Young-diagram inequalities for the SU(3) polyacene strip

For each n ∈ ℤ, the sites aₙ, bₙ, cₙ and dₙ have three states (colours), P swaps two sites, and

H = Σₙ [P(aₙ, cₙ) + P(bₙ, dₙ) + P(cₙ, aₙ₊₁) + P(dₙ, bₙ₊₁) − 2 P(aₙ, bₙ)].

Bound the ground-state energy per cell, e, in exact rationals.

Bounds and percentage ranges are rounded outwards (lower ends down, upper ends up), but values after ≈ are rounded to the nearest. The gap and percentages come from the printed bounds.

Averaged over n, let x = ⟨P(aₙ, cₙ) + P(bₙ, dₙ) + P(cₙ, aₙ₊₁) + P(dₙ, bₙ₊₁)⟩/4 and y = ⟨P(aₙ, bₙ)⟩, so that e = 4x − 2y. A block here is two groups of sites, with one coupling inside each and one between them. The sum P(A) of all swaps in a group equals Σ(column − row) over the boxes of its Young diagram, which has at most three rows and is written by row lengths. The swaps across are P(A; B) = P(A ∪ B) − P(A) − P(B), and α⊗β → γ gives the diagrams of A, B and A ∪ B. A block's lowest level, averaged over its images under the lattice's symmetries, is a linear inequality on the means, and a linear program combines these.

Single bonds give x ≥ −1 and y ≤ 1, so e ≥ −4 − 2 = −6. Such blocks of three, four, five or six gain nothing in x and y alone.

Bring in the uncoupled p = ⟨P(aₙ, aₙ₊₁) + P(bₙ, bₙ₊₁)⟩/2, which must cancel in the end:
- P(a₁, c₁, c₂; a₂) is least for [21]⊗[1] → [211], at −2 − 0 = −2, so 2x + p ≥ −2.
- 2P(a₁, a₂; c₁) − P(a₁, a₂) is least for [11]⊗[1] → [111], at 2(−3 + 1) − (−1) = −3, tied with [2]⊗[1] → [21], so 4x − p ≥ −3.
Then e = (2/3)(2x + p) + (2/3)(4x − p) − 2y ≥ −4/3 − 2 − 2 = −16/3 ≈ −5.3333. An optimal point is x = −5/6, y = 1, p = −1/3.

Bring in the uncoupled q = ⟨P(cₙ, cₙ₊₁) + P(dₙ, dₙ₊₁)⟩/2, which must cancel in the end:
- P(a₁, c₂; c₁, a₂) is least for [11]⊗[2] → [211], at −2 + 1 − 1 = −2, tied with [2]⊗[11] → [211] and [2]⊗[2] → [22], so 2x + p + q ≥ −2.
- 2P(c₁, c₂; a₂) − P(c₁, c₂) is least for [11]⊗[1] → [111], at 2(−3 + 1) − (−1) = −3, tied with [2]⊗[1] → [21], so 4x − q ≥ −3.
Then e = (2/5)(4x − p) + (2/5)(2x + p + q) + (2/5)(4x − q) − 2y ≥ −6/5 − 4/5 − 6/5 − 2 = −26/5 = −5.2. An optimal point is x = −4/5, y = 1, p = −1/5, q = −1/5.

All two-group blocks of up to six among seven consecutive sites (ordered a₁, b₁, c₁, d₁, a₂, …), with 10 unknowns, stay at −26/5. The uncoupled p and q were picked with hindsight, by trying subsets of the means in this program's certificate.

From above, take products of antisymmetrized blocks. A swap is −1 inside one, and between blocks its mean is the chance of equal colours. Periods of 1, 2 and 3 cells were searched.
- Single sites, repeated every cell: give colour 1 to a₁, b₁ and colour 2 to c₁, d₁. Then x = 0 and y = 1, so e ≤ −2.
- Pairs, repeated every three cells: antisymmetrize c₁a₂ in colours {1, 2}, d₁b₂ in colours {1, 2}, a₃c₃ in colours {1, 2} and b₃d₃ in colours {1, 2}; give colour 3 to a₁, b₁, c₂, d₂. Then x = (8×0 − 4×1)/12 = −1/3 and y = (1 + 2×1/2)/3 = 2/3, so e ≤ −8/3 ≈ −2.6667.
- Up to three sites, repeated every three cells: antisymmetrize a₁c₁a₂ in a singlet, b₁d₁b₂ in a singlet, c₂a₃c₃ in a singlet and d₂b₃d₃ in a singlet. Then x = (−8×1 + 4×1/3)/12 = −5/9 and y = 1/3, so e ≤ −26/9 ≈ −2.8889.

Numerically, weighted clusters of 9 sites certify e ≥ −4.410 (0.3 s for the best cluster tried), and a matrix-product state of bond dimension 32 certifies e ≤ −4.069 (4 s). The gap between the rational bounds −26/5 and −26/9 is 2.31, about 49% of the best upper bound's depth below the infinite-temperature energy of 2/3. By the numerical bounds, the rational lower bound's own error is 34 to 49% of that gap.

The matrix-product state has x = −0.6076, y = 0.8196, p = 0.1109 and q = 0.0667 (uncertified). Its excess over −26/5, which includes its own error, is the sum of each inequality's slack times its multiplier:

inequality | slack | multiplier | product
4x − p ≥ −3 | 0.4587 | 2/5 | 0.1835
2x + p + q ≥ −2 | 0.9624 | 2/5 | 0.3850
4x − q ≥ −3 | 0.5029 | 2/5 | 0.2012
y ≤ 1 | 0.1804 | 2 | 0.3608

These products, from the rounded means, add up to 1.1305.